A Delsarte–Yudin test of a cyclic code of length 12 and dimension 5 over GF(2) as a ground state of 1/r² on S¹¹

N = 32 classical particles lie on the unit sphere in ℝ¹², and r is the chord between two. The energy E sums 1/r² over all 496 pairs, and E₀ is its minimum. The candidate is the sequences of length 12 over GF(2) that obey the linear recurrence with characteristic polynomial z⁵ + z³ + z² + 1, with each symbol replaced by ±1 and the whole vector normalized.

Bounds are rounded outwards (lower ones down, upper ones up). Unlike other decimals, differences from a bound (also as percentages) use its printed value, and shares of the slack are rounded so that they add up.

Words that differ in w places have the inner product 1 − (1/6)w. The code is linear, and listing it gives each word's partners as 3 at w = 4, 24 at w = 6, 3 at w = 8, 1 at w = 12.

With t = x·y = 1 − r²/2, a pair has f(t) = 1/(2 − 2t). The zonal polynomials of S¹¹ are P₁ = t, P₂ = (12t² − 1)/11, P₃ = (14t³ − 3t)/11, P₄ = (224t⁴ − 84t² + 3)/143, … Decimals are calculated from unrounded values, and then rounded.
t | partners n | f | P₂ | P₃ | P₄
−1 | 1 | 1/4 | 1 | −1 | 1
−1/3 | 3 | 3/8 | 1/33 | 13/297 | −289/11583
0 | 24 | 1/2 | −1/11 | 0 | 3/143
1/3 | 3 | 3/4 | 1/33 | −13/297 | −289/11583
So E/N = ½ Σ n f = 125/16. The candidate's structure factors S_k = 1 + Σ n P_k are S₁ = 0, S₂ = 0, S₃ = 0, S₄ = 9088/3861, so it's a 3-design. Any configuration's S_k are sums of squares, and for h = Σ c_k P_k,
2E/N = 32c₀ − h(1) + Σ n (f − h) + Σ_(k≥1) c_k S_k.
A bound needs h ≤ f and c₁, c₂, … ≥ 0.

Interpolating f at its own −1, −1/3, −1/3, 0, 0, 1/3, 1/3 gives Newton coefficients 1/4, 3/16, 9/64, 9/64, 9/64, 27/128, 81/256, and h = 54377/98304 + (18575/28672) P₁ + (68167/98304) P₂ + (297/448) P₃ + (16731/32768) P₄ + (1287/4096) P₅ + (3861/32768) P₆. It proves E₀/N ≥ 7.1004, and misses the candidate by (c₄S₄ + c₆S₆)/2 ≈ 0.712.

In an ideal 3-design, the 31 partners would have Σt = −1, Σt² = 5/3, Σt³ = −1. Gauss quadrature puts them at the roots of 57t² + 33t − 2, that is at −0.6343, 0.0553, with weights 3.94, 27.06. Let h touch f nearby. The divided differences of f at −7/11, −7/11, 1/15, 1/15 are
order 0: 11/36, 11/36, 15/28, 15/28
order 1: 121/648, 55/168, 225/392
order 2: 605/3024, 275/784
order 3: 3025/14112
Newton's products expand as
t + 7/11 = 7/11 + P₁
(t + 7/11)² = 709/1452 + (14/11) P₁ + (11/12) P₂
(t + 7/11)²(t − 1/15) = 1601/21780 + (13579/25410) P₁ + (199/180) P₂ + (11/14) P₃
So h = 273235/508032 + 0.555909 P₁ + (213565/508032) P₂ + (33275/197568) P₃. The slack f − h = (3025/14112)(t + 7/11)²(t − 1/15)²/(1 − t) is nonnegative on [−1, 1). Hence E₀/N ≥ (32c₀ − h(1))/2 = (32 × 273235/508032 − 106/63)/2, and
7.7640 ≤ E₀/N ≤ 7.8125.

These bounds differ by 0.0485, which is 6.1% of the 0.799 saved over random positions. Of the slack, 16.6% comes from t = −1, 7.3% from t = −1/3, 9.6% from t = 0 and 66.5% from t = 1/3. The candidate is not a ground state: numerical descent reaches a verified E/N ≤ 7.7921, which is below the candidate's E/N by 0.0204, or 42% of the gap. So 7.7640 ≤ E₀/N ≤ 7.7921.

Lower degrees give 7.50 (degree 1, contacts at −0.032) and 7.71 (degree 2, contacts at −1, 0.022).